Barta's bound for the XXZ model on a polyhedron of 4 triangles and 10 quadrilaterals

For 14 spins 1/2, H = Σ (−SᵢˣSⱼˣ − SᵢʸSⱼʸ + 0.5 SᵢᶻSⱼᶻ) over 26 bonds: the path 1–2–…–14, 1–4, 1–11, 2–12, 3–13, 5–11, 5–13, 6–11, 6–13, 7–10, 8–13, 9–14, 11–14, 12–14. Bound the lowest energy E with total Sᶻ = 0, and the step from E to the lowest energy with Sᶻ = 1.

Bounds are rounded outwards (lower ones down, upper ones up) unless marked “about”, and the stars' minima are rounded down. Errors and the step's range come from the printed bounds.

Every exchange element is −1/2, though the graph has odd loops, so E ≥ min Hψ/ψ for any ψ > 0 on the 3432 configurations with 7 spins down. If a counts antiparallel bonds, ψ = 1 has Hψ/ψ = 3.25 − 0.75a. As a is at most 22 and averages 26×2×7×7/(14×13) = 14, −13.25 ≤ E ≤ −7.250.

Take ψ = tᵃ with t = 1.17. Exchanging an antiparallel bond's spins adds −½t^(the change in a) to the diagonal energy. The worst configuration at each a:
a | configurations | down spins of the worst | Hψ/ψ
22 | 8 | {1,3,5,6,8,10,12} | −2.25 − ½(1 + 2t⁻² + 2t⁻³ + 10t⁻⁴ + 5t⁻⁵ + 2t⁻⁶) ≥ −8.304
21 | 8 | {1,2,4,7,9,11,13} | −2 − ½(2t⁻¹ + 2t⁻² + 2t⁻³ + 8t⁻⁴ + t⁻⁵ + 4t⁻⁶ + 2t⁻⁷) ≥ −7.686
20 | 28 | {1,3,5,7,9,11,12} | −1.75 − ½(4 + 2t⁻¹ + 6t⁻² + 4t⁻³ + 4t⁻⁴) ≥ −9.113
19 | 32 | {1,3,5,7,8,9,12} | −1.5 − ½(3t + 2 + t⁻¹ + 4t⁻² + t⁻³ + 6t⁻⁴ + 2t⁻⁵) ≥ −8.513
18 | 136 | {1,3,6,7,9,11,12} | −1.25 − ½(3t² + 4 + 2t⁻¹ + 5t⁻² + 2t⁻³ + 2t⁻⁴) ≥ −9.143
17 | 192 | {1,3,4,6,7,9,12} | −1 − ½(t³ + 2t + 5 + t⁻¹ + 7t⁻² + t⁻⁵) ≥ −8.684
16 | 428 | {2,4,5,8,10,11,12} | −0.75 − ½(6t² + 4 + 2t⁻¹ + 4t⁻²) ≥ −9.173
15 | 624 | {2,4,5,7,8,9,12} | −0.5 − ½(t³ + 2t² + 2t + 10) ≥ −8.840
14 | 568 | {1,2,5,6,8,9,11} | −0.25 − ½(6t² + 6t + 2) ≥ −8.867
13 | 512 | {1,2,3,6,9,10,11} | −½(2t³ + 7t² + t + 2 + t⁻¹) ≥ −8.406
12 | 416 | {1,2,5,6,9,10,11} | 0.25 − ½(4t⁴ + 4t² + 4t) ≥ −8.576
11 | 288 | {1,2,3,6,7,10,11} | 0.5 − ½(4t⁴ + 2t³ + 4t² + 1) ≥ −8.088
10 | 136 | {1,2,6,7,10,11,12} | 0.75 − ½(8t⁴ + 2t²) ≥ −8.115
9 | 40 | {1,2,3,4,7,8,9} | 1 − ½(t⁷ + 4t⁵ + 2t³ + 2) ≥ −7.488
8 | 16 | {1,4,5,6,7,10,11} | 1.25 − ½(4t⁶ + 4t⁴) ≥ −7.629
So E ≥ −9.173. Raising t worsens the row a = 16, and lowering it a = 18. Numerically, those values of a hold 20% and 16% of the true state's weight.

For comparison, a star of d bonds with Sᶻ = m has its lowest level at −Δ/4 − ½√((d+1)²/4 + (Δ² − 1)m²) if |m| ≤ (d − 1)/2, where Δ = 0.5 is the zz coupling. Its polarized states, at Δd/4, lie higher. H is half the sum of the stars of 3, 4 and 6 bonds around every site, with the minima −0.125 − 4/4, −0.125 − ½√(2.5² − 0.75×0.5²) and −0.125 − ½√(3.5² − 0.75×0.5²), so E ≥ ½(−8×1.125 − 4×1.357 − 2×1.862) = −9.076.

The eigenvector certifies −8.16134 ≤ E ≤ −8.16133. Barta's and Rayleigh's bounds, each optimized, with parameters counted after symmetry and errors relative to that upper end:
  tᵃ (1 parameter): −9.158 (12%) and −8.017 (1.8%)
  a factor per bond (5 parameters): −8.921 (9.3%) and −8.077 (1.0%)
  + pairs at distance 2 (15 parameters): −8.467 (3.7%) and −8.147 (0.18%)
  + all pairs (18 parameters): −8.431 (3.3%) and −8.151 (0.13%)
Rayleigh's best t is about 1.207, and at its unrounded value Barta's bound is about −9.3.

With 6 spins down, such functions give [−8.2, −7.892]. So by them alone the step lies between −8.2 + 8.151 = −0.049 and −7.892 + 8.431 = 0.539, which doesn't even show its sign. That sector's eigenvector certifies [−7.90324, −7.90323], and the two eigenvectors narrow the difference to [0.25809, 0.25811].